LiH³⁺ at a bond length of 0.25: from a local energy fitted at a few configurations to a proof

An electron moves around two fixed nuclei on the z axis: A, of charge 3, at z = −0.125, and B, of charge 1, at z = 0.125. Its distances are a from A and b from B. E is the ground-state energy. In atomic units, without the constant Coulomb energy between A and B,
  H = −∇²/2 + V, with V = −3/a − 1/b.
A large variational calculation gives E ≈ −7.20074 (computed), and the continuum starts at 0. The task is to prove a lower bound without a basis set.

Use the prolate spheroidal coordinates λ = 4(a + b) and μ = 4(a − b), and let p = λ² − μ², so that λ ≥ 1, −1 ≤ μ ≤ 1 and V = 16μ/p − 32λ/p. The lowest state is unique and has no nodes, so it is a function of λ and μ. With Δ = ∇²,
  |∇λ|² = 64(λ² − 1)/p, |∇μ|² = 64(1 − μ²)/p, ∇λ·∇μ = 0, Δλ = 128λ/p, Δμ = −128μ/p.

The local energy of φ = exp(−S) is
  W = Hφ/φ = V + ΔS/2 − |∇S|²/2.
For any state ψ of this form, integration by parts gives ⟨ψ|H − W|ψ⟩ = ∫|∇ψ − ψ∇φ/φ|²/2 ≥ 0, so E ≥ inf W (Barta's inequality). Here S must be finite inside the region. It may have cusps, but no kink across a surface, which would add a delta function to W. It is easy to choose the coefficients that maximize the lowest W on a sample of configurations, but that proves nothing, since the optimum tends to push W down wherever it is not sampled. So minimize W numerically to find a counterexample, a simple configuration where W is lower, add it to the sample, and optimize again. The coefficients are rounded one at a time, optimizing the rest again. Rounding can lower W a little. The final bound is a round number just below inf W, and its gap to E comes from the printed numbers. Where W can diverge, the constraint is that its leading coefficient is not negative. Limits are for ε → 0⁺.

Take S = αλ + βμ + γμ² + δλ/(3 + λ), for which
  W = 64γ(1 − μ²)/p + 32(2α − 1)λ/p + 16(1 − 4β)μ/p − 128γμ²/p + 64δλ/(p(3 + λ)) − 64δ(λ² − 1)/(p(3 + λ)²) − 64δλ²/(p(3 + λ)²) + 64δλ(λ² − 1)/(p(3 + λ)³) − 32(α + δ/(3 + λ) − δλ/(3 + λ)²)²(λ² − 1)/p − 32(1 − μ²)(β + 2γμ)²/p.
The last two terms of S were picked by scanning about 30 simple ones, with constants sized from the variational wave function. That scan already optimized S over all configurations, and proved E ≥ −7.244 with
  S = 0.4726λ + 0.2536μ − 0.027μ² − 0.117λ/(3 + λ).
Here the coefficients are found again from a sample, and the known optimum's gap to E sets how finely to round, and when to stop.

Begin with a sample of typical configurations, drawn at random from the variational wave function and moved to the nearest points of a coarse grid:
  λ = 1.4, μ = 0 (in the midplane): W ≈ −22.857 + 45.714α + 32.653γ + 5.9799δ − (3.959α + 0.61348δ)² − (4.0406β)²
  λ = 3, μ = 1 (on the axis, 0.25 from B): W ≈ −10 + 24α − 8β − 16γ + 1.111δ − (5.657α + 0.4714δ)²
  λ = 1.4, μ = −1 (on the axis, 0.050 from A): W ≈ −63.333 + 93.333α + 66.667β − 133.33γ + 12.209δ − (5.6569α + 0.87658δ)²
  λ = 2, μ = 0 (in the midplane): W = −24α² − 5.76αδ − 8β² − 0.3456δ² + 32α + 16γ + 2.688δ − 16
  λ = 5, μ = −1 (on the axis, 0.50 from A): W = −32α² − 3αδ − 9δ²/128 + 40α/3 + 8β/3 − 16γ/3 + δ/4 − 22/3

Round 1. The best coefficients for the sample are about δ = −0.127, γ = −0.027, β = 0.2501 and α = 0.4707, and the lowest W in it is then −7.190. That is above the computed E, so W must be lower somewhere else.
A counterexample is λ = 1, μ = −0.8 (between A and B, 0.025 from A), where
  W = −32β² + 102.4βγ − 81.92γ² + 1600α/9 + 1280β/9 − 1472γ/9 + 100δ/3 − 1120/9.
With these coefficients that is −7.765. Add it to the sample.

Round 2. The best coefficients for the sample are about δ = −0.128, γ = −0.0278, β = 0.2523 and α = 0.472, and the lowest W in it is then −7.200.
A counterexample is λ = 1, μ = −0.5 (between A and B, 0.063 from A), where
  W = −32β² + 64βγ − 32γ² + 256α/3 + 128β/3 + 64γ/3 + 16δ − 160/3.
With these coefficients that is −7.443. Add it to the sample.

Round 3. The best coefficients for the sample are about δ = −0.087, γ = −0.0272, β = 0.2472 and α = 0.46833, and the lowest W in it is then −7.204.
A counterexample is λ = 1.4, μ = −0.7 (0.088 from A), where
  W ≈ −38.095 + 60.952α + 30.476β − 20.463γ + 7.9731δ − (4.5714α + 0.70838δ)² − (3.332β − 4.6648γ)².
With these coefficients that is −7.380. Add it to the sample.

Round 4. The best coefficients for the sample are about δ = −0.111, γ = −0.0285, β = 0.2525 and α = 0.4718, and the lowest W in it is then −7.212.
A counterexample is λ = 1.4, μ = −0.5 (0.11 from A), where
  W ≈ −30.877 + 52.398α + 18.713β + 9.3567γ + 6.8541δ − (4.2385α + 0.65679δ)² − (3.7463β − 3.7463γ)².
With these coefficients that is −7.279. Add it to the sample.

Round 5. The best coefficients for the sample are about δ = −0.13, γ = −0.0297, β = 0.2573 and α = 0.4749, and the lowest W in it is then −7.222.
A counterexample is λ = 6, μ = 0 (in the midplane), where
  W ≈ −5.3333 + 10.667α + 1.7778γ + 0.139δ − (5.5777α + 0.20658δ)² − (0.94281β)².
With these coefficients that is −7.272. Add it to the sample.

Round 6. The best coefficients for the sample are about δ = −0.075, γ = −0.0288, β = 0.2502 and α = 0.4698, and the lowest W in it is then −7.226.
A counterexample is λ = 2, μ = −0.5 (0.19 from A), where
  W ≈ −19.2 + 34.133α + 8.5333β + 4.2667γ + 2.8672δ − (5.0596α + 0.60716δ)² − (2.5298β − 2.5298γ)².
With these coefficients that is −7.301. Add it to the sample.

Round 7. The best coefficients for the sample are about δ = −0.12, γ = −0.028, β = 0.2558 and α = 0.4728, and the lowest W in it is then −7.239.
A counterexample is λ = 1.3, μ = 1 (on the axis, 0.038 from B), where
  W ≈ −37.1014 + 120.58α − 92.7536β − 185.507γ + 17.1492δ − (5.65685α + 0.917824δ)².
With these coefficients that is −7.258. Add it to the sample.

Round 8. The best coefficients for the sample are about δ = −0.12, γ = −0.027, β = 0.2537 and α = 0.4729, and the lowest W in it is then −7.240.
A counterexample is λ = 1.5, μ = 1 (on the axis, 0.063 from B), where
  W ≈ −25.6 + 76.8α − 51.2β − 102.4γ + 9.2708δ − (5.6569α + 0.83805δ)².
With these coefficients that is −7.247. Add it to the sample.

Round 9. The best coefficients for the sample are about δ = −0.12, γ = −0.027, β = 0.2536 and α = 0.47295, and the lowest W in it is then −7.239.
A counterexample is λ = 6, μ = 1 (on the axis, 0.63 from B), where
  W = −32α² − 64αδ/27 − 32δ²/729 + 384α/35 − 64β/35 − 128γ/35 + 1216δ/8505 − 176/35.
With these coefficients that is −7.246. Add it to the sample.

Round 10. The best coefficients for the sample are about δ = −0.118, γ = −0.029, β = 0.2574 and α = 0.4726, and the lowest W in it is then −7.241.
A counterexample is λ = 1.4, μ = −0.3 (0.14 from A), where
  W ≈ −26.524 + 47.914α + 10.267β + 24.984γ + 6.2677δ − (4.0531α + 0.62807δ)² − (3.9462β − 2.3677γ)².
With these coefficients that is −7.268. Add it to the sample.

Round 11. The best coefficients for the sample are about δ = −0.118, γ = −0.028, β = 0.2555 and α = 0.4726, and the lowest W in it is then −7.241.
A counterexample is λ = 1.5, μ = −0.4 (0.14 from A), where
  W ≈ −26.029 + 45.933α + 12.249β + 15.923γ + 5.5447δ − (4.3748α + 0.64812δ)² − (3.5863β − 2.869γ)².
With these coefficients that is −7.249. Add it to the sample.

Round 12. The best coefficients for the sample are about δ = −0.118, γ = −0.027, β = 0.2535 and α = 0.47267, and the lowest W in it is then −7.242.
No configuration is much lower now. With S = 0.47267λ + 0.2535μ − 0.027μ² − 0.118λ/(3 + λ), the inequality W ≥ −7.246, with its denominators cleared, was verified rigorously for all configurations by Bernstein subdivision. That proves E ≥ −7.246, which leaves a gap of 0.045 to the computed E. This bound is worse than the −7.244 that the scan had already proved. Without rounding, the lowest W in the sample could reach −7.241 (computed). So no coefficients can give more than about that, and the rest of the gap needs more terms.